Ground-state bootstrap of coupled anharmonic modes

On the whole of ℝ³, with ħ = 1, H = ½(p_x² + p_y² + p_z²) + V and
  V = 0.25x⁴ + 0.5y² + 0.25y⁴ + z² + 0.1z⁴ − 0.5x²z + 2x²z² − 0.1y²z².
Bound the ground energy E₀ on both sides.

Bounds, including derived ones, are rounded outwards (lower ones down, upper ones up). Widths, growth factors and percentages come from the printed numbers, and keep two significant digits.

The ground state is invariant under y → −y and x → −x. The partial derivatives of V are
  V_x = x³ + 4xz² − xz
  V_y = y³ − 0.2yz² + y
  V_z = 4x²z − 0.2y²z + 0.4z³ − 0.5x² + 2z
Stationarity, ⟨[H, O]⟩ = 0, gives
  O = xp_x: ⟨p_x²⟩ = ⟨x⁴⟩ + 4⟨x²z²⟩ − ⟨x²z⟩
  O = yp_y: ⟨p_y²⟩ = ⟨y⁴⟩ − 0.2⟨y²z²⟩ + ⟨y²⟩
  O = zp_z: ⟨p_z²⟩ = 4⟨x²z²⟩ − 0.2⟨y²z²⟩ + 0.4⟨z⁴⟩ − 0.5⟨x²z⟩ + 2⟨z²⟩
  O = p_z: 4⟨x²z⟩ − 0.2⟨y²z⟩ + 0.4⟨z³⟩ − 0.5⟨x²⟩ + 2⟨z⟩ = 0
So E₀ = ⟨ε⟩, with ε = 0.75x⁴ + 6x²z² + 0.75y⁴ − 0.3y²z² + 0.3z⁴ − 1.25x²z + y² + 2z².

Every state has ⟨O†O⟩ ≥ 0, and the ground state also has ⟨O†[H, O]⟩ ≥ 0, as O cannot lower its energy. For O = ∂_x + W, with a polynomial W, these are ⟨P⟩ ≥ 0 and ⟨N⟩ ≥ 0, where
  P = xV_x + W² − W_x, N = ½V_xx − 2WV_x + 0.5|∇W|², and likewise in the other variables.

From below:
  O = ∂_x + 0.9x − 0.3xz: P₁ = x⁴ + 4.09x²z² − 1.54x²z + 0.81x² + 0.3z − 0.9
  O = ∂_y + 1.2y: P₂ = y⁴ − 0.2y²z² + 2.44y² − 1.2
  O = ∂_z − 0.1 + 1.5z: P₃ = 4x²z² − 0.2y²z² + 0.4z⁴ − 0.5x²z + 4.25z² − 0.3z − 1.49
  ε − 0.5P₁ − 0.5P₂ − 0.5P₃ = 0.25x⁴ + 1.955x²z² + 0.25y⁴ − 0.1y²z² + 0.1z⁴ − 0.23x²z − 0.405x² − 0.22y² − 0.125z² + 1.795
This equals 1.56 + Σ vᵀGv, where the positive pivots of G's Gaussian elimination show that it is a sum of squares:
  v = (z², y², x², 1), G = [0.1, −0.05, 0.1025, −0.0625; −0.05, 0.25, 0, −0.11; 0.1025, 0, 0.25, −0.20726; −0.0625, −0.11, −0.20726, 0.235], pivots ≈ 0.10, 0.23, 0.13, 0.015
  v = (xz, x), G = [1.75, −0.115; −0.115, 0.00952], pivots ≈ 1.8, 0.0020
Hence E₀ ≥ 1.56.

From above:
  O = ∂_x + 2.2x: N₄ = −4.4x⁴ − 17.6x²z² + 4.4x²z + 1.5x² + 2z² − 0.5z + 2.42
  O = ∂_y + 1.6y: N₅ = −3.2y⁴ + 0.64y²z² − 1.7y² − 0.1z² + 1.78
  O = ∂_z + 2.5z: N₆ = −20x²z² + y²z² − 2z⁴ + 2.5x²z + 2x² − 0.1y² − 9.4z² + 4.125
  −ε − 0.25N₄ − 0.36N₅ − 0.22N₆ − 0.05V_z = 0.35x⁴ + 2.8x²z² + 0.402y⁴ − 0.1504y²z² + 0.14z⁴ − 0.6x²z + 0.01y²z − 0.02z³ − 0.79x² − 0.366y² − 0.396z² + 0.025z − 2.1533
This equals −2.75 + Σ vᵀGv:
  v = (z², y², x², z, 1), G = [0.14, −0.0752, 0.2, −0.01, −0.21; −0.0752, 0.402, 0, 0.005, −0.183; 0.2, 0, 0.35, −0.01, −0.414; −0.01, 0.005, −0.01, 0.024, 0.0125; −0.21, −0.183, −0.414, 0.0125, 0.5967], pivots ≈ 0.14, 0.36, 0.032, 0.023, 0.019
  v = (xz, x), G = [2.4, −0.29; −0.29, 0.038], pivots ≈ 2.4, 0.0030
Hence E₀ ≤ 2.75.

Give weight 1 to x, y and z and weight 2 to each momentum. Both conditions, for all O up to a total weight, and stationarity, for products of two such O, form a semidefinite program in the moments. Its least and greatest ⟨H⟩ bound E₀, and its duals are checked exactly. The width between the bounds is relative to the zero-point energy, E₀ − min V ≈ 1.98.

constraints | free moments | lower | upper | width | seconds
⟨V⟩ with position moments only | 13 | −0.0001 | none | — | 0.03
weight 2, without ⟨O†[H, O]⟩ ≥ 0 | 12 | 1.60 | none | — | 0.04
weight 2 (13 operators) | 17 | 1.60 | 2.71 | 0.56 | 0.06
weight 3 (32 operators) | 45 | 1.9775 | 2.016 | 0.019 | 0.1
weight 4 (71 operators) | 85 | 1.980575 | 1.98108 | 2.6×10⁻⁴ | 1
weight 5 (140 operators) | 165 | 1.98059190 | 1.98059264 | 3.7×10⁻⁷ | 7

Trial states give E₀ ≤ 1.997 (Hartree product) and E₀ ≤ 1.98059197 (24 oscillator states a variable). The bootstrap's upper bound passes the first at weight 4.

With constraints left out at weight 4, each bound's distance from the opposite end of the best interval, [1.98059190, 1.98059197], grows by the factor in brackets:

restriction | lower | upper
no product of two momenta | 1.98047 (×7.2) | 1.98115 (×1.1)
no O above weight 2 mixes variables | 1.81 (×10000) | 2.33 (×720)
no O of weight 4 acts on x | 1.9793 (×76) | 2.007 (×54)
no O of weight 4 acts on y | 1.98021 (×23) | 1.9866 (×12)
no O of weight 4 acts on z | 1.97994 (×38) | 2.004 (×48)

The same constraints bound other means. The further columns are uncertified.

mean of | certified at weight 4 | a loose optimum at weight 2, without ⟨O†[H, O]⟩ ≥ 0 | Hartree product state
z | [0.04276, 0.04312] | 0.063 | 0.048
x² | [0.36449, 0.36541] | 0.58 | 0.35
y² | [0.35877, 0.35899] | 0.43 | 0.36
z² | [0.27096, 0.27140] | 0.33 | 0.26
x²z² | [0.08542, 0.08578] | 0.0023 | 0.093
y²z² | [0.09821, 0.09852] | 0.20 | 0.095
x⁴ | [0.3786, 0.3800] | 0.46 | 0.35
p_x² | [0.69971, 0.70029] | 0.43 | 0.71

O = x + 0.05xz − 0.04x³ − 0.1xz² has zero mean, ⟨O[H, O]⟩ ≤ 0.4382 and ⟨O²⟩ ≥ 0.3213, so E₁ − E₀ ≤ 1.364 (diagonalization gives 1.359). The variance of z is at least 0.269, so the dipole sum rule makes its polarizability at least 4 × 0.269² ≥ 0.289. A Gaussian with variances 0.35, 0.35 and 0.26, centred at (0, 0, 0.05), gives E₀ ≤ 2.0028, above the best upper bound by 1.1% of the zero-point energy.